How much charge puts PN²¹⁺'s 1sσ level at −200?

An electron in ℝ³ has H = −½Δ − λ(15/r_A + 7/r_B) in atomic units, with A and B fixed 0.05 apart. 1sσ is the lowest level with axial angular momentum 0. We enclose the coupling λ at which its energy is −200.

Bounds are rounded outwards (lower ones down, upper ones up), and the denominator ⟨P·WP⟩ is rounded down. Gaps come from the printed bounds.

Put ξ = (r_A+r_B)/0.05, η = (r_B−r_A)/0.05 and ψ = e^(−0.5ξ)P(ξ,η). Times 2r_Ar_B, the equation becomes LP = λWP, with W = 1.1ξ + 0.4η ≥ 0.7 and
LP = −(ξ²−1)(P_ξξ − P_ξ) − 2ξ(P_ξ − 0.5P) − (1−η²)(P_ηη − 0.25P) + 2ηP_η.
L is symmetric for the weight e^(−ξ), under which ξ and η are independent, with ⟨ξ⟩ = 2, ⟨ξ²⟩ = 5, ⟨ξ³⟩ = 16, ⟨ξ⁴⟩ = 65, ⟨η²⟩ = 1/3, ⟨η⁴⟩ = 1/5, ⟨η⁶⟩ = 1/7 and ⟨η⁸⟩ = 1/9.

λ is the lowest eigenvalue of this problem, and Temple's bound needs a floor ρ under the second. The values of 1/λ are the eigenvalues of the attraction relative to −½Δ + 200. For one charge Z they are (1/20)Z times 1 (once), 1/2, 1/3, …, from hydrogen's levels at m = 0. By Weyl's inequality, the sum's second is at most A's second plus B's first. So 1/λ₂ ≤ (3/4)(1/2) + (7/20)(1), and ρ = 40/29 will do. Adding the two top ones already gives λ ≥ 10/11.

L acts as
L(1) = 0.25 + ξ − 0.25η²,
L(η) = 2.25η + ξη − 0.25η³,
L(η²) = −2 + 6.25η² + ξη² − 0.25η⁴,
L(ξ) = −1 − 1.75ξ + 2ξ² − 0.25ξη²,
so P = 53 + ξ + 11η + 3η² has LP = 6.25 + 51.25ξ + 24.75η + 2ξ² + 11ξη + 5.5η² + 2.75ξη² − 2.75η³ − 0.75η⁴ and WP = 58.3ξ + 21.2η + 1.1ξ² + 12.5ξη + 4.4η² + 3.3ξη² + 1.2η³.
Then ⟨P·LP⟩/⟨P·WP⟩ ≈ 7079.229/7283.906, the mean, is between 0.97189 and 0.97191, so λ ≤ 0.97191. The residual f = LP − 0.97WP is
6.25 − 5.301ξ + 4.186η + 0.933ξ² − 1.125ξη + 1.232η² − 0.451ξη² − 3.914η³ − 0.75η⁴.
Averaged over η, f² is about 43.899 − 72.409ξ + 42.306ξ² − 10.172ξ³ + 0.87049ξ⁴, and its exact coefficients give ⟨f²⟩ ≤ 4.44. The variance is at most ⟨f²/W⟩/⟨P·WP⟩, and W ≥ 0.7 puts that under 4.44/(0.7×7283.906) ≤ 0.000871. Temple's bound, mean − variance/(ρ − mean), is λ ≥ 0.97189 − 0.000871/(40/29 − 0.97191) ≥ 0.9697.

Goerisch's device recovers what W ≥ 0.7 wastes: for any polynomial w, ⟨f²/W⟩ ≤ 2⟨fw⟩ − ⟨Ww²⟩ + ⟨(f−Ww)²⟩/0.7. From 6.35 at w = 0, the best w of degrees (0,1) in ξ and η gives 5.85 (λ ≥ 0.96991), (1,2) gives 3.82 (λ ≥ 0.97060), (1,4) gives 3.54 (λ ≥ 0.97069), (2,6) gives 2.04 (λ ≥ 0.97120) and (4,8) gives 1.41 (λ ≥ 0.97141).

At w = 0, dropping any term but the 53 from 53 + ξ + 11η + 3η² leaves [0.896, 0.984] without 11η, [0.956, 0.973] without 3η² and [0.9651, 0.9725] without ξ.

Lehmann's method maximizes Temple's bound over all P of given degrees in ξ and η, still with ρ = 40/29. The small w has the same degrees as P, and the large w, which the gap refers to, one more in ξ and two more in η. Each row raises whichever degree turns out to help more.
degrees | λ ≥ (small w) | λ ≥ (large w) | λ ≤ | gap/λ | time
(0,0) | 0.886 | 0.941 | 0.985 | 4.5% | 2 ms
(0,1) | 0.9534 | 0.9641 | 0.9732 | 0.94% | 3 ms
(0,2) | 0.9666 | 0.9695 | 0.9725 | 0.31% | 4 ms
(1,2) | 0.97069 | 0.97125 | 0.97189 | 0.066% | 10 ms
(2,2) | 0.97141 | 0.97162 | 0.97184 | 0.023% | 30 ms
(3,2) | 0.97159 | 0.97171 | 0.97184 | 0.013% | 40 ms
(3,3) | 0.971745 | 0.971779 | 0.971828 | 0.0050% | 60 ms
(4,3) | 0.971796 | 0.971808 | 0.971826 | 0.0019% | 0.1 s
(5,3) | 0.9718135 | 0.9718185 | 0.9718255 | 0.00072% | 0.1 s

By scaling, charges 15 and 7 at the distance 0.05λ have the energy (−200)/λ². By the virial theorem, distance times energy falls as they part, so PN²¹⁺ at 0.05 has 1sσ below (−200)/0.971826 ≤ −205.7.